Onsager's lower bound for Sn⁹⁺

Sn⁹⁺ (niobium-like tin) has 41 electrons and a fixed nucleus, with H = Σᵢ(−½∇ᵢ² − 50/rᵢ) + W (continuum, nonrelativistic, atomic units), where W sums 1/rᵢⱼ over 820 pairs. Bound its lowest energy E by replacing W with a one-electron potential.

Bounds are rounded outwards (lower ones down, upper ones up). Gaps and percentages come from the printed numbers.

The Hartree–Fock determinant [Kr] 4d⁵ ⁶S gives E ≤ −5998. Its repulsion, 2022, is a spherical Hartree energy of 2176 less X = 154 for exchange and self-interaction. Dropping W leaves hydrogenic shells with 2, 8, 18 and 13 electrons, so E ≥ −50²(2/2 + 8/8 + 18/18 + 13/32) ≥ −8516.

Smear each electron into a unit cloud ∝ exp(−|x − xᵢ|²/s²). By Newton's theorem two clouds repel by at most 1/rᵢⱼ, and the 41 clouds minus any screening charge σ have positive Coulomb energy, a square that we drop. If σ is a sum of Gaussians with charges q and radii a,

W ≥ Σᵢu(rᵢ) − D,  u(r) = Σq erf(r/√(a² + s²))/r − 1/(√(2π)s),  D = ΣΣqq′/√(π(a² + a′²)).

The electrons are now independent, so E is at least the sum of the 41 lowest levels of −½∇² − 50/r + u, less D. One Gaussian, with q = 33.7, a = 0.24 and s = 0.079, makes u = 33.7 erf(r/√0.063841)/r − 1/(0.079√(2π)) and D = 33.7²/(0.24√(2π)) ≤ 1887.82. Sturm counts bound the levels from below, per electron: 1s² −1105.49, 2s² −179.15, 2p⁶ −175.90, 3s² −41.50, 3p⁶ −37.80, 3d¹⁰ −29.18, 4s² −20.09, 4p⁶ −18.79, 4d⁵ −16.23, so E ≥ −4460.35 − 1887.82 ≥ −6349.

Mean radii run from 0.030 to 0.93, so let each electron take, at each r, the allowed s that makes u largest. Each row refits the parameters (the first four rows start from the later ones), and its gap is measured from −5998.

Gaussians in σ | total charge | allowed widths | E ≥ | gap | gap/X | seconds
1 | 33.7 | 0.079 | −6349 | 351 | 2.28 | 0.6
4 | 41 | 0.068 | −6269 | 271 | 1.76 | 0.6
4 | 41 | 0.04, 0.12 | −6188 | 190 | 1.23 | 0.6
4 | 40.96 | 0.036, 0.086, 0.23 | −6165 | 167 | 1.08 | 0.7
1 | 32.7 | all | −6273 | 275 | 1.79 | 0.6
2 | 38.2 | all | −6159 | 161 | 1.05 | 0.6
3 | 40.6 | all | −6144 | 146 | 0.948 | 1
4 | 40.8 | all | −6142 | 144 | 0.935 | 2

Of the first row's gap, more Gaussians alone remove 23%, free widths alone 22%, and both 59%.

With the single width 0.068, (q, a) = (1.2, 0.069), (5.8, 0.099), (17.5, 0.24), (16.5, 0.72) gives D ≤ 2013.71 and, per electron, the lower bounds 1s² −1085.00, 2s² −170.94, 2p⁶ −164.92, 3s² −40.41, 3p⁶ −36.68, 3d¹⁰ −28.30, 4s² −15.11, 4p⁶ −13.79, 4d⁵ −11.31, so E ≥ −4254.81 − 2013.71 ≥ −6269.

The last row's (q, a) = (1.8, 0.03), (6.2, 0.089), (16.9, 0.25), (15.9, 0.71) gives D ≤ 2132.86 (the unrounded sum of self-energies near 43.1, 172, 456, 142 and cross terms near 134, 136, 45.4, 446, 155, 403). At a few radii, with one term for each Gaussian and the smeared electron's self-energy last, adding the terms as rounded:

r | best s | u(r) | screened charge 50 − ru
0.02 | 0.022 | 50 + 75 + 76 + 25 − 18 = 208 | 45.8
0.05 | 0.030 | 32.6 + 68.0 + 74.8 + 25.2 − 13.3 = 187.3 | 40.6
0.1 | 0.046 | 17.8 + 52.2 + 71.3 + 25.1 − 8.7 = 157.7 | 34.2
0.2 | 0.077 | 9.0 + 30.5 + 60.9 + 24.5 − 5.2 = 119.7 | 26.1
0.5 | 0.17 | 3.60 + 12.40 + 33.15 + 21.22 − 2.35 = 68.02 | 16.0
1 | 0.36 | 1.80 + 6.20 + 16.88 + 14.70 − 1.11 = 38.47 | 11.5
2 | 0.83 | 0.90 + 3.10 + 8.44 + 7.87 − 0.48 = 19.83 | 10.3

Its lowest levels, beside those of the bare nucleus:

subshell | electrons | −50²/2n² | level ≥ | running sum
1s | 2 | −1250 | −1049.39 | −2098.78
2s | 2 | −313 | −163.21 | −2425.20
2p | 6 | −313 | −154.12 | −3349.92
3s | 2 | −139 | −37.63 | −3425.18
3p | 6 | −139 | −33.73 | −3627.56
3d | 10 | −139 | −26.29 | −3890.46
4s | 2 | −78.1 | −11.27 | −3913.00
4p | 6 | −78.1 | −9.86 | −3972.16
4d | 5 | −78.1 | −7.37 | −4009.01

So E ≥ −4009.01 − 2132.86 ≥ −6142, and the gap of 144 is 2.4% of the upper bound's size and 7.1% of the repulsion. Deleting each Gaussian in turn, without refitting, costs 43, 226, 577 and 156.

Evaluating each step in the determinant splits the gap (uncertified):

source | first row | last row
smearing | 158 | 63
square: clouds about their mean | 111 | 79
square: that mean minus σ | 69 | 1
the rest: orbital relaxation, mesh and rounding | 13 | 1

The hole energy, u minus the potential of σ, stands in for exchange. Per electron:

orbital | ⟨r⟩ | s there | exchange | hole energy | ratio
1s | 0.030 | 0.024 | −17.2 | −26.3 | 1.5
2s | 0.13 | 0.055 | −6.74 | −11.8 | 1.8
2p | 0.11 | 0.049 | −6.64 | −13.2 | 2.0
3s | 0.35 | 0.12 | −3.15 | −5.66 | 1.8
3p | 0.34 | 0.12 | −3.00 | −5.87 | 2.0
3d | 0.31 | 0.11 | −2.74 | −6.04 | 2.2
4s | 0.82 | 0.29 | −1.28 | −2.47 | 1.9
4p | 0.85 | 0.30 | −1.12 | −2.40 | 2.1
4d | 0.93 | 0.33 | −0.994 | −2.17 | 2.2

Summed over the determinant's electrons, hole energies overshoot exchange by 18, 49, 55 and 16 in shells n = 1, 2, 3 and 4. The gap is 21 times the 4d orbital's binding energy, 6.90, far too coarse for ionization energies.